Three lower bounds compared for a three-term power-law potential in four dimensions

(a) A particle in four dimensions has H = −∇² + V with V = r⁴/2 + r² + 20/r² (ħ²/2m = 1). E₀ is its lowest energy with angular momentum ℓ = 3. Bound E₀ by a solvable potential, by a factorization and by Temple's inequality.
(b) As in (a), with V = r⁴ + r² + 20/r².

Bounds are rounded outwards (lower ones down, upper ones up), and energy variances are rounded up. Gaps, percentages and ratios of misses come from the rounded numbers as printed.

(a) Writing ψ = r³Yf(r), with Y a spherical harmonic, makes f a radial function in 10 dimensions, with ∇²f = f″ + 9f′/r and weight r⁹.

The isotonic potential V₀ = 4r² + 20/r² has levels eₙ = 2(4n + 14). Since
  V − V₀ + 9/2 = r⁴/2 − 3r² + 9/2 = (1/2)(r² − 3)² ≥ 0
min–max gives E₀ ≥ 28 − 9/2 = 47/2.

For real W(r), integrating ‖f′ + Wf‖² by parts gives H = A†A + U, with A = d/dr + W and U = V + div W − W², where div W = W′ + 9W/r (it is enough to treat f that vanish near r = 0). As A†A ≥ 0, E₀ ≥ inf U, and a number lies under U if the difference can be written with no negative term. With W = br + a, U = r⁴/2 + (1 − b²)r² − 2abr + 10b − a² + 9a/r + 20/r², and inf U is largest near a = −3.38 and b = 3.36. For W = 10r/3 − 10/3,
  div W = 100/3 − 30/r and W² = 100r²/9 − 200r/9 + 100/9
  U = r⁴/2 − 91r²/9 + 200r/9 + 200/9 − 30/r + 20/r²
  r²(U − 121/5) = r⁶/2 − 91r⁴/9 + 200r³/9 − 89r²/45 − 30r + 20 = (r − 4/3)²[(r − 15/8)²(r²/2 + 77r/24 + 4307/9856) + (53045/22176)(r − 3321/1648)²] + 11r²/1620 ≥ 0
so E₀ ≥ 121/5 = 24.2.

Let E₁ be the next level in this sector. The isotonic potential V₀ = 49r²/9 + 20/r² has levels eₙ = (7/3)(4n + 14). Since
  V − V₀ + 89/9 = r⁴/2 − 40r²/9 + 89/9 = (1/2)(r² − 40/9)² + 1/81 ≥ 0
min–max gives E₁ ≥ 42 − 89/9 = 289/9. If E₁ ≥ ρ, then (H − E₀)(H − ρ) ≥ 0, so a state of mean energy η < ρ and variance σ² gives Temple's bounds η − σ²/(ρ − η) ≤ E₀ ≤ η.

For f = φ = r² e^(−9r²/8), (H − 63/2)f = (r⁴/2 − 65r²/16)φ. Averaging over the normalized φ², ⟨rⁿ⁺²⟩/⟨rⁿ⟩ = 2(n + 14)/9, so ⟨r²⟩ = 28/9, ⟨r⁴⟩ = 896/81, ⟨r⁶⟩ = 3584/81 and ⟨r⁸⟩ = 143360/729. Then
  (f, (H − 63/2)f) = ⟨r⁴/2 − 65r²/16⟩ = 448/81 − 455/36 = −2303/324
  ‖(H − 63/2)f‖² = ⟨r⁸/4 − 65r⁶/16 + 4225r⁴/256⟩ = 35840/729 − 14560/81 + 29575/162 = 75775/1458
so η = 63/2 − 2303/324 = 7903/324 and σ² = 75775/1458 − (2303/324)² < 1.45. Thus E₀ ≥ 7903/324 − 1.45/(289/9 − 7903/324) > 24.204.

So 24.204 ≤ E₀ ≤ 24.392, a gap of 1.8% of the height above the bottom of the well (10.7). Numerically (uncertified) E₀ ≈ 24.3018. On the same scale the lower bounds 23.500, 24.200 and 24.204 miss it by 7.5%, 0.95% and 0.91%, and the upper by 0.84%.

(b) The isotonic potential V₀ = 25r²/4 + 20/r² has levels eₙ = (5/2)(4n + 14). Since
  V − V₀ + 441/64 = r⁴ − 21r²/4 + 441/64 = (r² − 21/8)² ≥ 0
min–max gives E₀ ≥ 35 − 441/64 = 1799/64.

With W = br + a, U = r⁴ + (1 − b²)r² − 2abr + 10b − a² + 9a/r + 20/r², and inf U is largest near a = −3.83 and b = 4.17. For W = 25r/6 − 23/6,
  div W = 125/3 − 69/(2r) and W² = 625r²/36 − 575r/18 + 529/36
  U = r⁴ − 589r²/36 + 575r/18 + 971/36 − 69/(2r) + 20/r²
  r²(U − 463/16) = r⁶ − 589r⁴/36 + 575r³/18 − 283r²/144 − 69r/2 + 20 = (r − 9/8)²[(r − 7/4)²(r² + 23r/4 + 1439/576) + 2(r − 2315/1152)² + 46229/663552] + (1/2048)(r − 55/16)² + 489/524288 ≥ 0
so E₀ ≥ 463/16 > 28.937.

The isotonic potential V₀ = 9r² + 20/r² has levels eₙ = 3(4n + 14). Since
  V − V₀ + 16 = r⁴ − 8r² + 16 = (r² − 4)² ≥ 0
min–max gives E₁ ≥ 54 − 16 = 38.

For f = φ = r² e^(−4r²/3), (H − 112/3)f = (r⁴ − 55r²/9)φ. Averaging over the normalized φ², ⟨rⁿ⁺²⟩/⟨rⁿ⟩ = 3(n + 14)/16, so ⟨r²⟩ = 21/8, ⟨r⁴⟩ = 63/8, ⟨r⁶⟩ = 1701/64 and ⟨r⁸⟩ = 25515/256. Then
  (f, (H − 112/3)f) = ⟨r⁴ − 55r²/9⟩ = 63/8 − 385/24 = −49/6
  ‖(H − 112/3)f‖² = ⟨r⁸ − 110r⁶/9 + 3025r⁴/81⟩ = 25515/256 − 10395/32 + 21175/72 = 158795/2304
so η = 112/3 − 49/6 = 175/6 and σ² = 158795/2304 − (49/6)² = 5131/2304. Thus E₀ ≥ 175/6 − (5131/2304)/(38 − 175/6) > 28.914.

So 28.937 ≤ E₀ ≤ 29.167, a gap of 1.8% of the height above the bottom of the well (13.1). Numerically (uncertified) E₀ ≈ 29.0796. On the same scale the lower bounds 28.109, 28.937 and 28.914 miss it by 7.4%, 1.1% and 1.3%, and the upper by 0.67%. Here the factorization comes 0.1656/0.1426 ≈ 1.2 times closer than Temple's inequality.